Pair binding on a seven-site cluster with 15 bonds in the repulsive Hubbard model, over a range of U

The seven sites have one orbital each, and the 15 bonds are 1–2–3–4–5, 1–4, 1–6, 1–7, 2–4, 2–5, 2–6, 2–7, 3–6, 3–7, 4–6 and 4–7. The Hamiltonian is H = −t Σ hᵢⱼ + U Σ nᵢ↑nᵢ↓, where hᵢⱼ = Σσ (c†ᵢσ cⱼσ + h.c.) hops along a bond. Here t = 1, so energies are in units of t.

E(N) is the lowest energy of this finite model with N electrons, and Δ = E(8) + E(6) − 2E(7) is negative when a pair binds. What is its sign throughout 0.5 ≤ U ≤ 2?

Lower bounds are rounded down, intervals where Δ's sign is proved are rounded inwards, and those that contain a change of sign outwards. Percentages come from the printed intervals.

The one-electron levels are −4.562, −0.438, 0 (twice), 1 and 2 (twice), so seven free electrons leave an open shell, with three in the two orbitals at 0. Values on a grid prove nothing in between, but each E is a minimum of functions linear in U, and so is concave. It therefore lies above the chord through any two lower bounds, between their points, and below the straight line ⟨H(U)⟩ of any one trial state, whose slope is that state's number of doubly occupied sites. The lower bounds below come from verified Cholesky factorizations (the numbers of multiplets are 1225 for N = 6, 1225 for N = 7 and 1225 for N = 8; 4.9 s in all), and the lines from the lowest state at each point, rounded upwards.

U | E(6) ≥ | line above E(6) | E(7) ≥ | line above E(7) | E(8) ≥ | line above E(8)
0.5 | −9.4267 | −9.9719 + 1.0906U | −9.0791 | −9.9751 + 1.7922U | −8.7343 | −9.9767 + 2.4851U
0.6 | −9.3188 | −9.9596 + 1.0682U | −8.9009 | −9.9638 + 1.7717U | −8.4867 | −9.9665 + 2.4666U
0.8 | −9.1096 | −9.9286 + 1.0239U | −8.5507 | −9.9346 + 1.7301U | −7.9971 | −9.9408 + 2.4298U
1 | −8.9092 | −9.8892 + 0.9802U | −8.2090 | −9.8962 + 1.6874U | −7.5148 | −9.9079 + 2.3932U
1.2 | −8.7175 | −9.842 + 0.9372U | −7.8758 | −9.8483 + 1.6439U | −7.0398 | −9.8679 + 2.3569U
1.4 | −8.5342 | −9.7873 + 0.8952U | −7.5515 | −9.7904 + 1.5993U | −6.5721 | −9.821 + 2.3208U
1.5 | −8.4458 | −9.7575 + 0.8746U | −7.3927 | −9.7576 + 1.5767U | −6.3409 | −9.7949 + 2.3028U
1.6 | −8.3593 | −9.7261 + 0.8543U | −7.2362 | −9.7221 + 1.5538U | −6.1115 | −9.7671 + 2.2848U
1.7 | −8.2749 | −9.6931 + 0.8344U | −7.0820 | −9.684 + 1.5307U | −5.8839 | −9.7375 + 2.2669U
2 | −8.0333 | −9.5865 + 0.7767U | −6.6333 | −9.5529 + 1.4599U | −5.2119 | −9.6382 + 2.2132U

The lines above E(7) from U = 1.7 and 2 meet at U ≈ 1.8517, at a height of −6.8496. The rival chord, under the mean of E(6) and E(8), is at −6.8484 there and clears both ends too, so Δ > 0 on that whole interval. The points were chosen one at a time, each near the middle of a long stretch that was still open. Using every interval's chords and the lines from its two ends, they decide this much:

point added | proved | share of the range left open
0.5 and 2 | Δ < 0 on (0.5, 0.508); Δ > 0 on (1.942, 2) | 96%
1 | Δ < 0 on (0.5, 0.526) and (0.947, 1.025); Δ > 0 on (1.919, 2) | 88%
1.5 | Δ < 0 on (0.5, 0.526), (0.947, 1.052) and (1.49, 1.506); Δ > 0 on (1.872, 2) | 82%
1.2 | Δ < 0 on (0.5, 0.526), (0.947, 1.273) and (1.48, 1.506); Δ > 0 on (1.872, 2) | 66%
0.8 | Δ < 0 on (0.5, 0.548), (0.727, 1.273) and (1.48, 1.506); Δ > 0 on (1.872, 2) | 50%
1.6 | Δ < 0 on (0.5, 0.548), (0.727, 1.273) and (1.48, 1.518); Δ > 0 on (1.576, 1.628) and (1.855, 2) | 45%
1.7 | Δ < 0 on (0.5, 0.548), (0.727, 1.273) and (1.48, 1.518); Δ > 0 on (1.576, 2) | 30%
1.4 | Δ < 0 on (0.5, 0.548) and (0.727, 1.518); Δ > 0 on (1.576, 2) | 16%
0.6 | Δ < 0 on (0.5, 1.518); Δ > 0 on (1.576, 2) | 3.9%

Δ changes sign somewhere in 1.518 ≤ U ≤ 1.576. Repulsion alone thus binds a pair here: at U = 1, two copies of the cluster gain at least 0.0057 (in units of t) by holding 6 and 8 electrons instead of 7 each.